Density-matrix bounds for BeF as its bond stretches, (9e, 8o)

The bond length is set to r = 1.2, 1.4, 1.7, 2, 2.4, 2.8 and 3.5 Å. At each point H is the Coulomb Hamiltonian of 9 electrons in the 8 natural orbitals of a ²A₁ CASSCF/cc-pVDZ solution, with 2 inner orbitals (2 a₁) kept full. This finite model is defined by its integrals in double precision, and its lower bounds say nothing about the continuum.

Orbitals at 1.4 Å (C2v labels; main atomic weights; outer means beyond the valence shells):
1 (a₁): σ on F; F 2s 87%, F 2p 10%
2 (a₁): σ on F; F 2p 84%, F 2s 8%
3 (b₁), 4 (b₂): F 2pπ
5 (a₁): σ on Be; Be 2s 76%, Be 2p 21%
6 (b₁), 7 (b₂): partly outer F pπ
8 (a₁): partly outer F pσ

E(r) is H's lowest doublet eigenvalue, in millihartree (mEh) from −114.113 hartree. The correlation energy will mean its depth below Φ, the high-spin determinant of these orbitals with most weight in that state. How do the lower bounds hold up along this path, and what do they prove about its shape?

Energy bounds are rounded outwards (lower ones down, upper ones up). The gaps and percentages that follow come from the printed numbers.

⟨H⟩ is linear in the one- and two-electron density matrices (the moments), so its minimum under conditions that every state obeys is a lower bound, here certified in interval arithmetic. The minimizing moments are called the optimum. With annihilators a, occupations n = a†a and their total N, ⟨B†B⟩ ≥ 0 for any linear combination B of monomials aa (D), a†a† (Q) or a†a (G). For aaa (T1) or a†aa (T2), the three-electron terms cancel in ⟨B†B + BB†⟩ ≥ 0. With S_z = S = 1/2, the sum rules are ⟨X(N↑ − 5)⟩ = ⟨X(N↓ − 4)⟩ = ⟨XS₊⟩ = 0 for X = 1 or a†a.

Full CI gives the trial state Ψ (²A₁), which is numerically exact, so the gaps below are the lower bounds' own slack.
r | natural occupations | weight of Φ | correlation energy | E ≤
1.2 Å | 2.00 1.98 1.98 1.98 1.00 0.02 0.02 0.02 | 0.97 | 96.2 | −59.297
1.4 Å | 2.00 1.98 1.98 1.98 1.00 0.02 0.02 0.02 | 0.97 | 102 | −101.953
1.7 Å | 2.00 1.98 1.98 1.97 1.00 0.03 0.02 0.02 | 0.97 | 107 | −70.200
2 Å | 2.00 1.98 1.98 1.97 1.00 0.03 0.02 0.02 | 0.96 | 110 | −12.634
2.4 Å | 2.00 1.98 1.98 1.96 1.00 0.04 0.02 0.02 | 0.96 | 113 | 57.243
2.8 Å | 2.00 1.99 1.99 1.87 1.00 0.13 0.01 0.01 | 0.89 | 119 | 104.028
3.5 Å | 2.00 1.99 1.99 1.89 1.00 0.11 0.01 0.01 | 0.94 | 57.7 | 112.605

Lower bounds, with each gap as a share of the correlation energy:
r | DQ | DQG | DQG+T1 | DQG+T1+T2
1.2 Å | −533 (492%) | −61.74 (2.5%) | −61.010 (1.8%) | −59.479 (0.19%)
1.4 Å | −612 (500%) | −104.52 (2.5%) | −103.820 (1.8%) | −102.164 (0.21%)
1.7 Å | −621 (515%) | −72.91 (2.5%) | −72.24 (1.9%) | −70.446 (0.23%)
2 Å | −591 (526%) | −15.72 (2.8%) | −14.90 (2.1%) | −12.898 (0.24%)
2.4 Å | −538 (527%) | 53.26 (3.5%) | 54.60 (2.3%) | 56.978 (0.23%)
2.8 Å | −480 (491%) | 98.52 (4.6%) | 100.90 (2.6%) | 103.809 (0.18%)
3.5 Å | −467 (1005%) | 109.55 (5.3%) | 111.000 (2.8%) | 112.544 (0.11%)
mean seconds | 0.7 | 1.2 | 2.6 | 19

Next is the DQG optimum, uncertified. An eigenvalue is the least value of a condition's mean square over B with coefficients of norm 1 (– if above −10⁻⁵).
r | DQG gap | largest difference from Ψ's occupations | T1 eigenvalue | T2 eigenvalue | gap closed by T1
1.2 Å | 2.443 | 0.0011 | −0.00054 | −0.00074 | 30%
1.4 Å | 2.567 | 0.0012 | −0.00060 | −0.00077 | 27%
1.7 Å | 2.71 | 0.0016 | −0.00067 | −0.00085 | 25%
2 Å | 3.086 | 0.0029 | −0.00088 | −0.0013 | 27%
2.4 Å | 3.983 | 0.0047 | −0.0012 | −0.0026 | 34%
2.8 Å | 5.508 | 0.015 | −0.0026 | −0.0051 | 43%
3.5 Å | 3.055 | 0.022 | −0.0022 | −0.0048 | 47%

At 1.4 Å, Ψ has the leading weights |22221000⟩ 0.970, |22111110⟩ 0.0062, |21121101⟩ 0.0054 (digits are occupations of that point's natural orbitals, in order). The DQG optimum violates T2, for example on orbitals 1, 2 [σ on F] and 8 [partly outer F pσ]. Take B₁ = a†₁↑a₈↓a₂↑ and B₂ = a†₁↑a₈↑a₁↓ (braces are anticommutators).
rounded mean of | Ψ | DQG
{B₁†, B₁} = (1−n₁↑)n₂↑n₈↓ + n₁↑(1−n₂↑)(1−n₈↓) = n₁↑ − n₁↑n₂↑ − n₁↑n₈↓ + n₂↑n₈↓ | 0.00562 | 0.00574
{B₂†, B₂} = (1−n₁↑)n₁↓n₈↑ + n₁↑(1−n₁↓)(1−n₈↑) | 0.00008 | −0.00003
{B₁†, B₂} = [(1−n₁↑) + n₁↑]a†₂↑a†₈↓a₈↑a₁↓ = a†₂↑a†₈↓a₈↑a₁↓ | −0.00035 | −0.00067
The last column's −0.00003 for B₂ is already impossible, and the cross term makes it worse. For B = B₁ + 6B₂, ⟨B†B + BB†⟩ = 0.00574 − 36×0.00003 − 12×0.00067 = −0.00338, against 0.00430 in Ψ. Alone, this 2×2 block gains next to nothing.

That optimum also violates T1, for example on orbitals 3 [F 2pπ] and 6 [partly outer F pπ]. For B = a₆↓a₃↓a₃↑, {B†, B} = n₃↑n₃↓n₆↓ + (1−n₃↑)(1−n₃↓)(1−n₆↓) = 1 − n₃↑ − n₃↓ − n₆↓ + n₃↑n₃↓ + n₃↑n₆↓ + n₃↓n₆↓ has the mean 0.00035 in Ψ, but −0.00017 in that optimum. Alone, this inequality gains next to nothing.

At 2.8 Å, where the DQG gap is largest in mEh, Ψ has the leading weights |22221000⟩ 0.885, |22211100⟩ 0.075, |22201200⟩ 0.021. The DQG optimum violates T1, for example on orbitals 4 [σ], 5 [σ*] and 6 [Be 2pσ]. For B = a₆↓a₅↓a₄↓, {B†, B} = n₄↓n₅↓n₆↓ + (1−n₄↓)(1−n₅↓)(1−n₆↓) = 1 − n₄↓ − n₅↓ − n₆↓ + n₄↓n₅↓ + n₄↓n₆↓ + n₅↓n₆↓ has the mean 0.0001 in Ψ, but −0.0011 in that optimum. Alone, this inequality gives E ≥ 98.58, closing 1.1% of the gap.

That optimum also violates T2, for example on orbitals 2 [F 2pπ], 6 [Be 2pσ] and 7 [outer F pπ]. For B = a†₆↓a₇↑a₂↑, {B†, B} = n₂↑(1−n₆↓)n₇↑ + (1−n₂↑)n₆↓(1−n₇↑) = n₆↓ − n₂↑n₆↓ + n₂↑n₇↑ − n₆↓n₇↑ has the mean 0.0003 in Ψ, but −0.0006 in that optimum. Alone, this inequality gains next to nothing.

At 3.5 Å, Ψ has the leading weights |22221000⟩ 0.936, |22201200⟩ 0.051, |21121011⟩ 0.0046. The DQG optimum violates T1, for example on orbitals 4 [Be 2sσ] and 6 [Be 2pσ]. For B = a₆↑a₄↓a₄↑, {B†, B} = n₄↑n₄↓n₆↑ + (1−n₄↑)(1−n₄↓)(1−n₆↑) = 1 − n₄↑ − n₄↓ − n₆↑ + n₄↑n₄↓ + n₄↑n₆↑ + n₄↓n₆↑ has the mean 0.0001 in Ψ, but −0.0015 in that optimum. Alone, this inequality, the better of two tried, gives E ≥ 109.66, closing 3.6% of the gap.

One point's lower bound and another's upper bound enclose E(3.5 Å) − E(1.4 Å), which the trial energies put at 214.558.
conditions | at least | at most | width over that
DQG | 109.55 − (−101.953) = 211.503 | 112.605 − (−104.52) = 217.125 | 2.6%
DQG+T1 | 111.000 − (−101.953) = 212.953 | 112.605 − (−103.820) = 216.425 | 1.6%
DQG+T1+T2 | 112.544 − (−101.953) = 214.497 | 112.605 − (−102.164) = 214.769 | 0.13%
DQG proves that 1.4 Å is the lowest of these points in this orbital space, whereas DQ cannot rule out 1.2 Å, 1.7 Å, 2 Å, 2.4 Å, 2.8 Å or 3.5 Å.